Weighted clusters for the spin-1 bilinear-biquadratic model on the diamond-decorated triangular lattice, J = (1, 1), b = −2

Spins 1 sit on the infinite triangular lattice with every bond replaced by a bonded pair of sites, each joined to both its ends. Its 2D cell has seven sites (A, B1 to B6), and B1(1,−1) is B1 shifted by (1,−1) cells. Each cell's 15 bonds form two symmetry classes:
class 1, J₁ = 1: A–B1, A–B1(1,−1), A–B2, A–B2(1,−1), A–B3, A–B3(−1,0), A–B4, A–B4(−1,0), A–B5, A–B5(0,1), A–B6, A–B6(0,1) (making a connected net)
class 2, J₂ = 1: B1–B2, B3–B4, B5–B6 (making dimers)
H = Σ J [Sᵢ·Sⱼ + b (Sᵢ·Sⱼ)²] counts each bond once, with b = −2 and ħ = 1. Bound the ground-state energy per site, e.

Bounds are rounded outwards (lower ones down, upper ones up). Gaps and percentages come from the printed numbers.

Let c₁, c₂ be the means of ⟨S·S⟩ over each class and q₁, q₂ those of ⟨(S·S)²⟩ over each class. Then e = (12/7)c₁ + (3/7)c₂ − (24/7)q₁ − (6/7)q₂. One bond has S·S = −2, −1, 1 at total spin 0, 1, 2, with levels −10, −3, −1. Term by term, e ≥ −(15/7) × 10 > −21.4286.

Any state bounds e from above. These repeat a unit along the given cell vectors, perhaps with commuting or disjoint gates on top, so that interval arithmetic can evaluate them on the infinite lattice.
optimized unit | repeated by | e ≤
seven unentangled spins | (1,0) (0,1) | −9 + 10⁻⁶
one 10-site and two 9-site clusters | (2,−4) (1,0) | −10.0721
one 10-site and two 9-site clusters joined by four 3-site gates | (2,−4) (1,0) | −10.1997

For Anderson's cluster bound, spread one cell's total couplings, 12 for c₁, 3 for c₂, −24 for q₁ and −6 for q₂, over the matching terms in a cluster, to make an operator W. Averaged over its symmetry copies, ⟨W⟩ = 7e in the ground state, so e ≥ λ/7 for its lowest eigenvalue λ. The weights can be tuned, and other terms added with weights that cancel over equivalent places, since neither changes that average. These are six of 34 clusters tried with tuned weights, each the best trade-off of bound and simplicity in its size range, except V, picked as a weaker contrast:
I, A with three of its twelve neighbours: A, B1, B2, B1(1,−1)
II, a triangle with two of its eleven neighbours: A, B1, B2, B1(1,−1), B2(1,−1)
III, a triangle with four of its eleven neighbours: A, B1, B2, B3, B4, B5, B6
IV, A with seven of its twelve neighbours: A, B1, B2, B1(1,−1), B3(−1,0), B6(0,1), B4(−1,0), B5(0,1)
V, a class-2 bond with its two neighbours and four further sites: B1, B2, A, A(−1,1), B1(1,−1), B1(−1,1), B2(1,−1), B2(−1,1)
VI, a triangle with seven of its eleven neighbours: A, B1, B2, A(−1,1), B1(1,−1), B2(1,−1), B3(−1,0), B4(−1,0), B5(0,1), B6(0,1)

The table has certified lower bounds on e, with the number of free weights in brackets. The gap is from a row's best bound to the best trial state's energy, relative to 4.4854, that state's depth below the infinite-temperature energy −40/7.
cluster | sites | bonds by class | equal weights | tuned weights | added pair terms | added four-site terms | gap | seconds
I | 4 | 3+1 | −13.6476 | −12.8572 (4) | none free | none free | 59% | <0.1
II | 5 | 4+2 | −11.9817 | none free | none free | none free | 40% | <0.1
III | 7 | 6+3 | −11.3717 | none free | none free | none free | 26% | <0.1
IV | 8 | 7+3 | −11.4998 | −11.2709 (10) | −11.2047 (20) | −11.1678 (55) | 22% | 9
V | 8 | 8+3 | −12.1447 | −11.8077 (4) | none free | −11.8063 (7) | 36% | 0.4
VI | 10 | 10+4 | −11.6912 | −11.0306 (10) | −11.0306 (14) | not run | 19% | 11
On VI, tuned weights close 44% of the gap from −11.6912 and added pair terms none. The 7 sites of III beat the 8 of V by 0.4346.

Number the sites of VI from 1 to 10. Each row's terms share its weight evenly.
for | terms | equal weight | mean in a ground state of that W | tuned weight
c₁ | 1–2, 1–3 | 2.4 | −0.809 | 3
c₁ | 1–5, 1–6 | 2.4 | −0.124 | 3
c₁ | 1–7, 1–8, 1–9, 1–10 | 4.8 | −0.124 | 6
c₁ | 2–4, 3–4 | 2.4 | −1.171 | 0
c₂ | 2–3 | 0.75 | 0.355 | 0.8
c₂ | 5–6 | 0.75 | −1.699 | 0.7
c₂ | 7–8, 9–10 | 1.5 | −1.699 | 1.5
q₁ | 1–2, 1–3 | −4.8 | 2.574 | −6
q₁ | 1–5, 1–6 | −4.8 | 1.866 | −6
q₁ | 1–7, 1–8, 1–9, 1–10 | −9.6 | 1.866 | −12
q₁ | 2–4, 3–4 | −4.8 | 2.977 | 0
q₂ | 2–3 | −1.5 | 1.645 | −1.5
q₂ | 5–6 | −1.5 | 3.699 | −1.5
q₂ | 7–8, 9–10 | −3 | 3.699 | −3
Equal weights let q₁ be 1.866 on 1–7 but 2.977 on the equivalent 2–4. Tuning gives these two terms the weights −3.0 and 0, and both means become 2.113 in a mixture of the tuned W's lowest states. For total Sᶻ = 0, 1, 2, 3, 4, W's lowest levels are −77.2158, −77.2158, −77.2158, −74.2070, −74.2070, and no other sector goes below the least of them. With these rounded weights, interval Cholesky factorization proves W ≥ −77.2158, so e ≥ −11.0309. The table's −11.0306 comes from a separate certificate, with the weights tuned to seven decimals.

The best lower bound is the table's entry for VI with tuned weights, whose certificate isn't printed. So −11.0306 ≤ e ≤ −10.1997, which is 1.1997 to 2.0306 below the unentangled state's −9.
uncertified mean | optimum of cluster VI | best trial state | difference × coefficient in e
c₁ | −0.2751 | −0.1621 | 0.1937
c₂ | −1.2437 | −1.2747 | −0.0133
q₁ | 2.1133 | 1.9158 | 0.6771
q₂ | 3.2437 | 3.2747 | −0.0266
The last column adds up to 0.8309, which is cluster VI's gap.

Retuning cluster IV, without added terms, at other values of b gives these bounds, beside its uncertified means:
b | e ≥ | c₁ | c₂ | q₁ | q₂
−3.5 | −18.9442 | −0.30 | −1.21 | 2.18 | 3.21
−3 | −16.3853 | −0.30 | −1.21 | 2.18 | 3.21
−2.5 | −13.8273 | −0.30 | −1.22 | 2.18 | 3.22
−1.5 | −8.7172 | −0.31 | −1.25 | 2.16 | 3.25
−1 | −6.1690 | −0.31 | −1.27 | 2.15 | 3.27
0 | −1.5655 | −0.86 | −0.23 | 1.80 | 1.00
Used as a trial state at another b, the original ground state has energy e + ((12/7)q₁ + (3/7)q₂)(b + 2), which can't be below that row's bound. Since e ≤ −10.1997, b = 0 gives (12/7)q₁ + (3/7)q₂ ≥ (−1.5655 + 10.1997)/2 ≥ 4.317 and b = −3.5 gives (12/7)q₁ + (3/7)q₂ ≤ (−18.9442 + 10.1997)/(−1.5) ≤ 5.830.